The anatomy of a DQG certificate for the 1-cyanoallyl radical (C₄H₄N), (11e, 11o)

The model geometry is planar Cs, with these bond lengths in Å: C1–C2 1.36; C2–C3 1.40; C3–C4 1.38; C4–N 1.16; C1–H1 1.08; C1–H2 1.07; C2–H3 1.08; C3–H4 1.08. Angles: C3–C4–N 180°, C3–C2–C1 123°, C4–C3–C2 123°, H3–C2–C1 119°, H1–C1–C2 121°, H2–C1–C2 122°, H4–C3–C2 120°. Dihedrals: C4–C3–C2–C1 180°, C3–C2–C1–H1 0°. H is the Coulomb Hamiltonian of 11 electrons in the 11 natural orbitals of a ²A″ CASSCF/cc-pVDZ solution, with 12 inner orbitals (12 a′) kept full. This finite model is defined by its integrals in double precision, and its lower bounds say nothing about the continuum.

Orbitals (Cs labels; main atomic weights):
1 (a′): σ(C1–C2); C2 2p 36%, C1 2p 36%
2 (a′): σ(C3–H4); H4 1s 40%, C3 2p 39%
3 (a″): π(C3–C4, C4–N); C4 2p 41%, N 2p 32%
4 (a′): in-plane π(C4–N); N 2p 54%, C4 2p 45%
5 (a″): π(C1–C2, C2–C3); C2 2p 40%, C1 2p 30%
6 (a″): nonbonding π; C3 2p 54%, C1 2p 31%
7 (a″): π*(C1–C2); C2 2p 41%, C1 2p 32%
8 (a′): in-plane π*(C4–N); C4 2p 50%, N 2p 46%
9 (a″): π*(C3–C4, C4–N); C4 2p 41%, N 2p 27%, C3 2p 18%
10 (a′): σ*(C3–H4); H4 1s 50%, C3 2p 23%
11 (a′): σ*(C1–C2); C2 2p 25%, C1 2p 24%, C1 2s 21%

The determinant Φ with occupations |22222100000⟩ and unpaired spins up lies at −208.1954 hartree. E is H's lowest doublet eigenvalue, in millihartree (mEh) from there, and −E will be called the correlation energy. Which spin and symmetry blocks of the D, Q and G conditions carry the lower bound, and which squares hold its slack?

Energy bounds are rounded outwards (lower ones down, upper ones up). The gaps and percentages that follow come from the printed numbers, except the channels' shares in Φ and Ψ, which are rounded to add up to 100%.

⟨H⟩ is linear in the one- and two-electron density matrices (the moments), so its minimum under conditions that every state obeys is a lower bound, here certified in interval arithmetic. The minimizing moments are called the optimum. With annihilators a, occupations n = a†a and their total N, ⟨B†B⟩ ≥ 0 for any linear combination B of monomials aa (D), a†a† (Q) or a†a (G). The moments are averaged over the doublet (Φ's and Ψ's below, too), and obey the sum rules ⟨S²⟩ = 3/4 and ⟨X(N − 11)⟩ = 0 for X = 1 or a†a. So the 11 electrons form 35/2 singlet and 75/2 triplet pairs, as do the 11 holes. The singlet operators are P(p,q) = (a_p↑a_q↓ + a_q↑a_p↓)/√2, P(p,p) = a_p↑a_p↓ and C(p,q) = (a†_p↑a_q↑ + a†_p↓a_q↓)/√2, and the triplets are represented by R(p,q) = a_p↑a_q↑ and M(p,q) = a†_p↑a_q↓. Each condition thus splits into a singlet and a triplet channel, which are matrices with a row for each operator.

Full CI (52,272 ²A″ functions) gives a state Ψ with the leading weights |22222100000⟩ 0.860, |22221110000⟩ 0.030, |22202102000⟩ 0.016, |22220120000⟩ 0.011, |22122100100⟩ 0.0093, |22112101100⟩ 0.0078 and occupations 1.984, 1.981, 1.942, 1.936, 1.912, 1.003, 0.089, 0.064, 0.054, 0.019, 0.016. Ψ proves E ≤ −164.3 and is numerically exact, so a lower bound's gap to that is its own slack. DQG gives E ≥ −189.9 in 2.8 s, a gap of 25.6 mEh, or 16% of the correlation energy.

The multipliers found write H − L = Σ w B†B, with L the bound and w ≥ 0 in mEh, up to the sum rules and the spin average. So in Φ the squares add up to −L = 189.9 mEh. These are the largest, with the leading terms of each normalized B (all such details are uncertified).
block | terms of B that annihilate Φ | its other terms | w | ⟨B†B⟩ in Φ | product
G singlet A′ | 0.52 C(4,8) − 0.49 C(3,9) − 0.41 C(2,10) + … | 0.18 C(2,2) + 0.15 C(8,4) − 0.12 C(9,3) − 0.10 C(3,3) − 0.10 C(4,4) + … | 687 | 0.047 | 32.3
G singlet A′ | 0.42 C(10,10) − 0.36 C(1,11) − 0.25 C(4,8) + … | 0.42 C(2,2) − 0.15 C(1,1) − 0.14 C(4,4) − 0.08 C(5,5) + 0.08 C(6,3) + … | 1366 | 0.022 | 30.1
G singlet A′ | 0.76 C(2,10) + 0.29 C(4,8) − 0.25 C(1,11) + … | −0.10 C(6,6) + 0.09 C(8,4) + 0.09 C(2,2) + 0.08 C(10,2) − 0.08 C(6,3) + … | 892 | 0.031 | 27.7
G singlet A′ | 0.77 C(1,11) − 0.25 C(1,10) + 0.22 C(2,11) + … | 0.22 C(2,2) − 0.10 C(1,1) − 0.09 C(7,5) − 0.08 C(5,5) + 0.07 C(11,1) + … | 1155 | 0.021 | 24.3
That is 60% of the sum.

In Ψ they add up to the gap, and the bound would be exact if every B annihilated Ψ. These are the largest there.
block | terms of B that annihilate Φ | its other terms | w | ⟨B†B⟩ in Ψ | product
G singlet A′ | 0.52 C(4,8) − 0.49 C(3,9) − 0.41 C(2,10) + … | 0.18 C(2,2) + 0.15 C(8,4) − 0.12 C(9,3) − 0.10 C(3,3) − 0.10 C(4,4) + … | 687 | 0.0027 | 1.85
G singlet A′ | 0.42 C(10,10) − 0.36 C(1,11) − 0.25 C(4,8) + … | 0.42 C(2,2) − 0.15 C(1,1) − 0.14 C(4,4) − 0.08 C(5,5) + 0.08 C(6,3) + … | 1366 | 0.00092 | 1.26
G singlet A′ | 0.38 C(11,11) − 0.32 C(8,8) + 0.27 C(7,9) + … | 0.37 C(1,1) − 0.31 C(4,4) − 0.21 C(3,3) + 0.11 C(5,5) + 0.07 C(7,6) + … | 1865 | 0.00061 | 1.14
G triplet A′ | 0.51 M(11,11) + 0.46 M(1,1) − 0.27 M(1,11) + … | 0.06 M(6,6) − 0.04 M(7,5) − 0.03 M(9,3) + 0.03 M(11,1) + 0.02 M(6,5) + … | 517 | 0.0021 | 1.09
That is 21% of the sum.

Each channel's share of those two sums, over all its squares before rounding, and the bound without it:
channel | rows | in Φ | in Ψ | E ≥ without it | factor on the gap
D singlet | 66 | 5% | 8% | −194.1 | ×1.16
D triplet | 55 | < 1% | 9% | −192.1 | ×1.09
Q singlet | 66 | 6% | 6% | −196.1 | ×1.24
Q triplet | 55 | < 1% | 1% | −189.9 | ×1.00
G singlet | 121 | 73% | 54% | −2412 | ×87.8
G triplet | 121 | 16% | 22% | −211.0 | ×1.82

Without the G singlet, the optimum violates G, for example on orbitals 1 [σ(C1–C2)], 4 [in-plane π(C4–N)], 8 [in-plane π*(C4–N)] and 11 [σ*(C1–C2)]. Take B₁ = a†₄↑a₁₁↑ and B₂ = a†₈↑a₁↑.
rounded mean of | Ψ | optimum
B₁†B₁ = (1−n₄↑)n₁₁↑ = n₁₁↑ − n₄↑n₁₁↑ | 0.000 | 0.042
B₂†B₂ = n₁↑(1−n₈↑) = n₁↑ − n₁↑n₈↑ | 0.960 | 0.041
B₁†B₂ = a†₁₁↑a₄↑a†₈↑a₁↑ = a†₈↑a†₁₁↑a₄↑a₁↑ | 0.001 | 0.136
For B = B₁ − B₂, the last column gives ⟨B†B⟩ = 0.042 + 0.041 − 2×0.136 = −0.189, against 0.958 in Ψ.

Without the G triplet, the optimum violates G, for example on orbitals 4 [in-plane π(C4–N)] and 8 [in-plane π*(C4–N)]. Take B₁ = a†₄↑a₄↓ and B₂ = a†₈↑a₈↓.
rounded mean of | Ψ | optimum
B₁†B₁ = (1−n₄↑)n₄↓ = n₄↓ − n₄↑n₄↓ | 0.012 | 0.005
B₂†B₂ = (1−n₈↑)n₈↓ = n₈↓ − n₈↑n₈↓ | 0.012 | 0.005
B₁†B₂ = a†₄↓a₄↑a†₈↑a₈↓ = a†₄↓a†₈↑a₈↓a₄↑ | −0.010 | −0.012
In the last column the cross term's size exceeds the Cauchy–Schwarz limit √(0.005×0.005) = 0.005. For B = B₁ + B₂, ⟨B†B⟩ = 0.005 + 0.005 − 2×0.012 = −0.014, against 0.004 in Ψ.

Without the Q singlet, the optimum violates Q, for example on orbitals 1 [σ(C1–C2)] and 6 [nonbonding π]. Take B₁ = a†₁↑a†₁↓ and B₂ = a†₆↑a†₆↓.
rounded mean of | Ψ | optimum
B₁†B₁ = (1−n₁↑)(1−n₁↓) = 1 − n₁↑ − n₁↓ + n₁↑n₁↓ | 0.004 | 0.005
B₂†B₂ = (1−n₆↑)(1−n₆↓) = 1 − n₆↑ − n₆↓ + n₆↑n₆↓ | 0.006 | −0.014
B₁†B₂ = a₁↓a₁↑a†₆↑a†₆↓ = a†₆↑a†₆↓a₁↓a₁↑ | 0.000 | −0.042
The last column's −0.014 for B₂ is already impossible, and the cross term makes it worse. For B = B₁ + B₂, ⟨B†B⟩ = 0.005 − 0.014 − 2×0.042 = −0.093, against 0.010 in Ψ.

Without the D singlet, the optimum violates D, for example on orbitals 6 [nonbonding π] and 7 [π*(C1–C2)]. Take B₁ = a₆↓a₆↑ and B₂ = a₇↓a₇↑.
rounded mean of | Ψ | optimum
B₁†B₁ = n₆↑n₆↓ | 0.008 | 0.037
B₂†B₂ = n₇↑n₇↓ | 0.016 | 0.023
B₁†B₂ = a†₆↑a†₆↓a₇↓a₇↑ | −0.001 | −0.039
In the last column the cross term's size exceeds the Cauchy–Schwarz limit √(0.037×0.023) = 0.029. For B = B₁ + B₂, ⟨B†B⟩ = 0.037 + 0.023 − 2×0.039 = −0.018, against 0.022 in Ψ.

Without the D triplet, the optimum violates D, for example on orbitals 4 [in-plane π(C4–N)] and 8 [in-plane π*(C4–N)]. For B = a₈↑a₄↑, B†B = n₄↑n₈↑ has the mean 0.002 in Ψ, but −0.002 in that optimum.

Dropping a single symmetry block of G gives these lower bounds, and factors on the gap.
symmetry | rows | singlet | triplet
A′ | 61 | −2409 (×87.7) | −210.7 (×1.81)
A″ | 60 | −198.4 (×1.33) | −190.0 (×1.00)